Casimir bounds for Fe₆ as a 6-site fragment of the square lattice

All 6 sites are Fe³⁺ (s = 5/2). H = Σ J Sᵢ·Sⱼ over 6 bonds (model values, cm⁻¹):
J = 10 on 1–2, 2–3, 2–5, 3–4, 3–6, 5–6
Bound E₀, the lowest of its 46,656 energies, by splitting H into solvable pieces.

Bounds are rounded outwards (lower ones down, upper ones up). Gaps, the slack and its shares come from the printed numbers.

If H is a sum of pieces, E₀ is at least the sum of their lowest eigenvalues. S(A) sums the spins on the sites A, so S(A)² = Σ s(s+1) + 2Σ Sᵢ·Sⱼ. Two such spins of sizes a and b, coupled to c (written a ⊗ b → c), have S(A)·S(B) = [c(c+1) − a(a+1) − b(b+1)]/2. Images are under (1 4)(2 3)(5 6).

Minimizing each bond, E₀ ≥ −6×10×(5/2)×(5/2 + 1) = −525. That would need S₂·S(1,3,5) = −3×8.75 = −26.25, below its minimum −21.25.

A star is a site with some of its neighbours. A linear program shares the couplings among stars:
  5 S₂·S(1,3) ≥ −5×(5/2)×(5 + 1) = −75; likewise S₃·S(2,4)
  5 S₂·S(1,5) ≥ −5×(5/2)×(5 + 1) = −75; likewise S₃·S(4,6)
  5 S₅·S(2,6) ≥ −5×(5/2)×(5 + 1) = −75; likewise S₆·S(3,5)
Pairs in several pieces get their full J: 2×5 = 10 on 1–2, 2–3, 2–5, 5–6 (and pairs equivalent by symmetry). So E₀ ≥ −2×75 − 2×75 − 2×75 = −450. Bicliques such as S(2,6)·S(3,5) gain nothing.

Any state's mean energy bounds E₀ from above. A collinear state with 2, 4, 6 down satisfies every bond and gives −6×62.5 = −375. In a coupled state Sᵢ acts as gᵢS(A) (projection theorem), with g = 1 at first. Joining A to B adds the energy K times the product S(A)·S(B), where K = Σ J gᵢgⱼ over the bonds between them:
  Align S(1,3,5) to 15/2: g = 1/3.
  Align S(2,4,6) to 15/2: g = 1/3.
  S(1,3,5) with S(2,4,6), 15/2 ⊗ 15/2 → 0: product (0 − 63.75 − 63.75)/2 = −63.75, K = 6×10×(1/3)×(1/3) = 20/3, energy −425.
So E₀ ≤ −425, with S = 0.

method | certified E₀ | relative gap to −429.95
6 bonds | ≥ −525.00 | 22%
+ 10 stars | ≥ −450.00 | 4.7%
+ 1 biclique | ≥ −450.00 | 4.7%
+ mixtures of S(A)², S(B)², S(A)·S(B) (<0.1 s) | ≥ −450.00 | 4.7%
SDP, ⟨O†O⟩ ≥ 0 for O linear in the spins (9 moments, <0.1 s) | ≥ −525.01 | 22%
SDP, O quadratic (75 moments, <0.1 s) | ≥ −430.23 | 0.065%
collinear | ≤ −375.00 | 13%
coupled | ≤ −425.00 | 1.2%
diagonalization (blocks ≤ 609, 0.6 s) | −429.96 to −429.95 | 0

Uncertified ⟨Sᵢ·Sⱼ⟩, averaged over images, in the ground state (coupled state in brackets): −7.46 (−7.08) on 1–2, −6.61 (−7.08) on 2–3, −6.95 (−7.08) on 2–5, −7.57 (−7.08) on 5–6. The last split's slack, −429.95 + 450 = 20.05, divides among its pieces by how far their means in that state (from unrounded correlations) exceed their minima:
piece | mean | minimum | share with images
5 S₂·S(1,3) | −70.34 | −75 | 46%
5 S₂·S(1,5) | −72.06 | −75 | 29%
5 S₅·S(2,6) | −72.6 | −75 | 24%
Rounding makes the shares total 99%.

Diagonalization finds S = 0 for the ground state. It puts other total spins, led by 1, above −426.55, so at least 3.4 cm⁻¹ higher.